Is there a gap in a qutrit chain with the moves 01 ↔ 10 and 12 ↔ 21?

Each site of an infinite chain has the states |0⟩, |1⟩, |2⟩, and H = Σhᵢ, where hᵢ acts on 2 consecutive sites as 3P₁ + P₂ + P₃, with orthogonal projectors on
P₁: |01⟩ − |10⟩
P₂: 3|12⟩ − |21⟩
P₃: |20⟩
Bound Δ, the infimum of the positive spectrum over all finite defects and domain walls between zero-energy states.

Lower bounds on the levels εₘ are rounded down.

The moves conserve the counts N(1) and N(2). Up to period 3, the repeating patterns on which no term acts are 0, 1 and 2.

On 3 sites, h₁+h₂ splits the strings on which it acts into connected classes:
001 010 100 (and 1 more with this spectrum): [[3,−3,0], [−3,6,−3], [0,−3,3]]/2, eigenvalues 0, 3/2, 9/2
012 021 102: [[24,−3,−15], [−3,1,0], [−15,0,15]]/10, characteristic polynomial x(20x² − 80x + 33), eigenvalues 0, (20 − √235)/10, (20 + √235)/10
020 (and 3 more with this spectrum): 1
112 121 211 (and 1 more with this spectrum): [[9,−3,0], [−3,10,−3], [0,−3,1]]/10, eigenvalues 0, 7/10, 13/10
120 201 210: [[19,0,−3], [0,25,−15], [−3,−15,16]]/10, characteristic polynomial 20x³ − 120x² + 189x − 62, eigenvalues 0.444, 1.92, 3.63

Lower bounds. Let εₘ be the least nonzero level of m consecutive terms with open ends. Terms more than 1 apart commute, so their products are ≥ 0, and ‖h‖ ≤ 3. Squaring the block and adding its translates, as Knabe did, then gives Δ ≥ (mεₘ − 3)/(m − 1), which no length below makes positive. A semidefinite program also looks for a γ for which H² − γH splits into positive m-term pieces and positive distant products, so Δ ≥ γ.
m | largest matrix | εₘ ≥ | in the class of | unknowns in the program | γ | seconds
2 | 3 | 0.4438 | 120 | 3 | fails (≈ −0.0075) | 0.02
3 | 6 | 0.2481 | 1120 | 25 | none | 0.05
4 | 10 | 0.1574 | 11120 | 153 | none | 0.09
5 | 20 | 0.1084 | 111120 | – | not run | 0.06
6 | 35 | 0.0791 | 1111120 | – | not run | 0.1
7 | 70 | 0.0603 | 11111120 | – | not run | 0.6

Upper bounds. H maps a finite defect in such patterns only to other shapes and positions of it, and any positive level among these is at least Δ (z is the Bloch phase per step, tried at ±1). A search of hundreds of defects for low levels gave these examples:
- …222 000… cannot move. On it H = 1.
- …111 2 111… only hops, in steps of 1. On it 10H = 10 − 3z − 3z⁻¹. At z = 1 this is 2/5.
- …000 1 000… only hops, in steps of 1. On it 2H = 6 − 3z − 3z⁻¹. Its rank is 0 at z = 1 but 1 at z = −1. So a band rises continuously from zero, as about 1.5 times the squared change in wave number.

Hence Δ = 0, and no block of any length could give a positive bound.